Weighted clusters for the spin-1 bilinear-biquadratic model on the bilayer square lattice, J = (1, 1), b = 0.5

Spins 1 sit on the infinite bilayer square lattice. Its 2D cell has two sites (A1, A2), and A1(1,0) is A1 shifted by (1,0) cells. Each cell's five bonds form two symmetry classes:
class 1, J₁ = 1: A1–A1(1,0), A1–A1(0,1), A2–A2(1,0), A2–A2(0,1) (in a layer, making separate nets)
class 2, J₂ = 1: A1–A2 (rungs, making dimers)
H = Σ J [Sᵢ·Sⱼ + b (Sᵢ·Sⱼ)²] counts each bond once, with b = 0.5 and ħ = 1. Bound the ground-state energy per site, e.

Bounds are rounded outwards (lower ones down, upper ones up). Gaps and percentages come from the printed numbers.

Let c₁, c₂ be the means of ⟨S·S⟩ over each class and q₁, q₂ those of ⟨(S·S)²⟩ over each class. Then e = 2c₁ + 0.5 c₂ + q₁ + 0.25 q₂. One bond has S·S = −2, −1, 1 at total spin 0, 1, 2, with levels 0, −0.5, 1.5. Term by term, e ≥ −(5/2) × 0.5 = −1.2500.

Any state bounds e from above. These repeat a unit along the given cell vectors, perhaps with commuting or disjoint gates on top, so that interval arithmetic can evaluate them on the infinite lattice.
optimized unit | repeated by | e ≤
four unentangled spins | (1,1) (1,−1) | 10⁻⁶
two 10-site clusters | (3,−1) (1,3) | −0.1096
two 10-site clusters joined by four 3-site and four 2-site gates | (3,−1) (1,3) | −0.1633

For Anderson's cluster bound, spread one cell's total couplings, 4 for c₁, 1 for c₂, 2 for q₁ and 0.5 for q₂, over the matching terms in a cluster, to make an operator W. Averaged over its symmetry copies, ⟨W⟩ = 2e in the ground state, so e ≥ λ/2 for its lowest eigenvalue λ. The weights can be tuned, and other terms added with weights that cancel over equivalent places, since neither changes that average. These are six of 31 clusters tried with tuned weights, each the best trade-off of bound and simplicity in its size range, except V, picked as a weaker contrast:
I, a square: A1, A2, A2(1,0), A1(1,0)
II, A1 with four of its five neighbours: A1, A1(−1,0), A1(0,1), A1(0,−1), A2
III, A1 with its five neighbours and one further site: A1, A1(−1,0), A1(1,0), A1(0,1), A1(0,−1), A2, A2(−1,0)
IV, A1 with its five neighbours and two further sites: A1, A1(−1,0), A1(1,0), A1(0,1), A1(0,−1), A2, A1(−1,1), A1(−1,−1)
V, a class-1 square with four of its twelve neighbours: A1, A1(1,0), A1(1,1), A1(0,1), A2, A2(1,0), A2(0,1), A2(1,1)
VI, a class-2 bond with its eight neighbours: A1, A2, A1(1,0), A1(−1,0), A1(0,1), A1(0,−1), A2(1,0), A2(−1,0), A2(0,1), A2(0,−1)

The table has certified lower bounds on e, with the number of free weights in brackets. The gap is from a row's best bound to the best trial state's energy, relative to 1.8300, that state's depth below the infinite-temperature energy 5/3.
cluster | sites | bonds by class | equal weights | tuned weights | added pair terms | added four-site terms | gap | seconds
I | 4 | 2+2 | −0.9029 | none free | none free | none free | 40% | <0.1
II | 5 | 3+1 | −0.4074 | −0.4074 (2) | −0.4074 (4) | −0.4074 (5) | 13% | 0.1
III | 7 | 5+2 | −0.4088 | −0.3205 (8) | −0.3111 (18) | −0.3109 (35) | 8.1% | 1
IV | 8 | 8+1 | −0.4432 | −0.3157 (8) | −0.3051 (22) | −0.3031 (75) | 7.6% | 11
V | 8 | 8+4 | −0.4819 | none free | none free | none free | 17% | 0.1
VI | 10 | 8+5 | −0.3766 | −0.3050 (2) | none free | not run | 7.7% | 3
On IV, tuned weights close 46% of the gap from −0.4432, added pair terms 3.8% and added four-site terms 0.71%. The 7 sites of III beat the 8 of V by 0.171.

Number the sites of VI from 1 to 10. Each row's terms share its weight evenly.
for | terms | equal weight | mean in a ground state of that W | tuned weight
c₁ | 1–3, 1–4, 1–5, 1–6, 2–7, 2–8, 2–9, 2–10 | 4 | −1.138 | 4
c₂ | 1–2 | 0.2 | −0.718 | 0.8
c₂ | 3–7, 4–8, 5–9, 6–10 | 0.8 | −1.420 | 0.2
q₁ | 1–3, 1–4, 1–5, 1–6, 2–7, 2–8, 2–9, 2–10 | 2 | 1.970 | 2
q₂ | 1–2 | 0.1 | 1.758 | 0.3
q₂ | 3–7, 4–8, 5–9, 6–10 | 0.4 | 2.402 | 0.2
Equal weights let c₂ be −1.420 on 3–7 but −0.718 on the equivalent 1–2. Tuning gives these two terms the weights 0.050 and 0.80, and both means become −1.141 in a mixture of the tuned W's lowest states. For total Sᶻ = 0, 1, 2, 3, 4, W's lowest levels are −0.6100, −0.6022, −0.5845, −0.5524, −0.4954, and no other sector goes below the least of them. With these rounded weights, interval Cholesky factorization proves W ≥ −0.6100, so e ≥ −0.3050.

The best lower bound is the table's entry for IV with added four-site terms, whose certificate isn't printed. So −0.3031 ≤ e ≤ −0.1633, which is 0.1633 to 0.3031 below the unentangled state's 0. Diagonalizing 12 sites with periods (2,−2) (1,2) gives an uncertified 0.0271, which the upper bound rules out for the infinite lattice.
uncertified mean | optimum of cluster IV | best trial state | difference × coefficient in e
c₁ | −1.1486 | −1.0616 | 0.1740
c₂ | −1.1571 | −1.1147 | 0.0212
q₁ | 2.0624 | 2.0061 | −0.0563
q₂ | 2.0417 | 2.0440 | 0.0006
The last column adds up to 0.1395, which differs from cluster IV's gap of 0.1398 owing to rounding.

Retuning cluster IV, without added terms, at other values of b gives these bounds, beside its uncertified means:
b | e ≥ | c₁ | c₂ | q₁ | q₂
−0.1 | −3.5582 | −1.20 | −1.20 | 2.24 | 2.25
0.1 | −2.4472 | −1.20 | −1.20 | 2.20 | 2.20
0.3 | −1.3617 | −1.19 | −1.19 | 2.14 | 2.13
0.7 | 0.5292 | −0.74 | −0.90 | 1.51 | 1.01
0.9 | 1.1932 | −0.57 | −0.98 | 1.32 | 1.00
1.3 | 2.2699 | −0.27 | −1.00 | 1.03 | 1.00
Used as a trial state at another b, the original ground state has energy e + (2q₁ + 0.5 q₂)(b − 0.5), which can't be below that row's bound. Since e ≤ −0.1633, b = 0.7 gives 2q₁ + 0.5 q₂ ≥ (0.5292 + 0.1633)/0.2 ≥ 3.462 and b = −0.1 gives 2q₁ + 0.5 q₂ ≤ (−3.5582 + 0.1633)/(−0.6) ≤ 5.659.